A moment hierarchy for spins 3/2 on a tube of 4 stacked pentagons

All 20 sites have spin s = 3/2. H = Σ J Sᵢ·Sⱼ over 35 bonds:
J = 1 on the path 1–2–…–5, the path 6–7–…–10, the path 11–12–…–15, the path 16–17–…–20, 1–5, 1–6, 2–7, 3–8, 4–9, 5–10, 6–10, 6–11, 7–12, 8–13, 9–14, 10–15, 11–15, 11–16, 12–17, 13–18, 14–19, 15–20, 16–20
It has 1.1×10¹² states and 20 site symmetries. Enclose its ground-state energy E₀.

Bounds are rounded outwards (lower ones down, upper ones up). Gaps and percentages come from the printed bounds.

Luttinger–Tisza. As a matrix, J + diag(μ) ⪰ 0 for μ = 2.62 on {1…5,16…20} and 3.62 on {6…15}. Then H + ½Σ μSᵢ² is a sum of squares, and E₀ ≥ −½Σ μ s(s+1) = −½(10×2.62×3.75 + 10×3.62×3.75) ≥ −117.000. With s² instead, unentangled states have ⟨H⟩ ≥ −70.200.

Or split H into solvable pieces and their symmetry images, and add up the minima. S(A) sums the spins on the sites A:
  0.5 S₆·S(1,7,10,11) ≥ −0.5×(3/2)×(6 + 1) = −5.25 [10 images]
  0.5 S₁·S(2,5,6) ≥ −0.5×(3/2)×(9/2 + 1) = −4.125 [10 images]
Pairs in several pieces get their full J: 2×0.5 = 1 on 1–2, 1–6, 6–7, 6–11 (and pairs equivalent by symmetry). So E₀ ≥ −10×5.25 − 10×4.125 = −93.75. Luttinger–Tisza's optimum would make 0.5 S₆·S(1,7,10,11) ≈ −6.8, below its minimum.

Matrix-product states of spin 0 keeping 10, 30, 100 and 300 multiplets (30 s) certify E₀ ≤ −78.788, −81.415, −81.978 and −82.017. From below, minimize ⟨H⟩ over moments that obey ⟨O†O⟩ ≥ 0 for O in a growing span of operators, and two commutator conditions that any ground state meets. Quadratics are Sᵢ·Sⱼ, Sᵢ×Sⱼ and the symmetric traceless tensors SᵢᵃSⱼᵇ (also with i = j). Gaps are relative to the best trial energy, −82.017:
  the identity and the 20 spins, which is Luttinger–Tisza with the best μ (16 moments, <0.1 s): E₀ ≥ −116.927, gap 43%
  + quadratics on the 35 bonds (177 moments, 0.2 s): E₀ ≥ −84.505, gap 3.0%
  + quadratics on 95 pairs within distance 2 (645 moments, 0.9 s): E₀ ≥ −83.910, gap 2.3%
  + quadratics on all 190 pairs (1015 moments, 5 s): E₀ ≥ −83.615, gap 1.9%
  + ⟨[H, Sᵢ·Sⱼ×Sₖ]⟩ = 0 (1015 moments, 5 s): E₀ ≥ −83.582, gap 1.9%
  + ⟨[O†, [H, O]]⟩ ≥ 0 (1015 moments, 16 s): E₀ ≥ −83.248, gap 1.5%
  + Sᵢ(Sⱼ·Sₖ) and Sᵢ·Sⱼ×Sₖ on connected sites (4157 moments, 58 s): E₀ ≥ −82.369, gap 0.43%
So −4.1185 ≤ E₀/20 ≤ −4.1008. Entanglement gains at least −70.2 + 82.017 = 11.817, and the enclosure's width, 0.352, is 3.0% of that.

The quadratics gain 33.312 in reaching −83.615. That bound falls to −86.681 (9% of the gain lost) without Sᵢ·Sⱼ, falls to −102.333 (56% of the gain lost) without Sᵢ×Sⱼ and falls to −83.635 (under 1% of the gain lost) without the tensors.

Uncertified mean ⟨Sᵢ·Sⱼ⟩ in the last relaxation (trial state in brackets), for 125 of the 190 pairs:
  distance 1: −2.25 (−2.24) on 10 pairs like 1–2, −2.65 (−2.65) on 10 pairs like 1–6, −2.08 (−2.06) on 10 pairs like 6–7, −2.50 (−2.50) on 5 pairs like 6–11
  distance 2: 0.67 (0.67) on 10 pairs like 1–3, 1.75 (1.74) on 20 pairs like 1–7, 1.95 (1.96) on 10 pairs like 1–11
  distance 3: −0.65 (−0.65) on 20 pairs like 1–8
  distance 4: 0.58 (0.58) on 20 pairs like 1–13
  distance 5: −0.56 (−0.57) on 10 pairs like 1–18
The pieces' gap of 14% arises as the trial state's unrounded correlations give 0.5 S₆·S(1,7,10,11) ≈ −4.64 against −5.25 and 0.5 S₁·S(2,5,6) ≈ −3.56 against −4.125.

With ⟨H⟩ at most the trial energy, quadratics and commutators certify that in any ground state ⟨Sᵢ·Sⱼ⟩, averaged over the 10 pairs like 6–7, is in [−2.22, −1.91], out of [−3.75, 2.25]. Likewise S(S+1) ≤ 7.9, so the total spin is at most 2.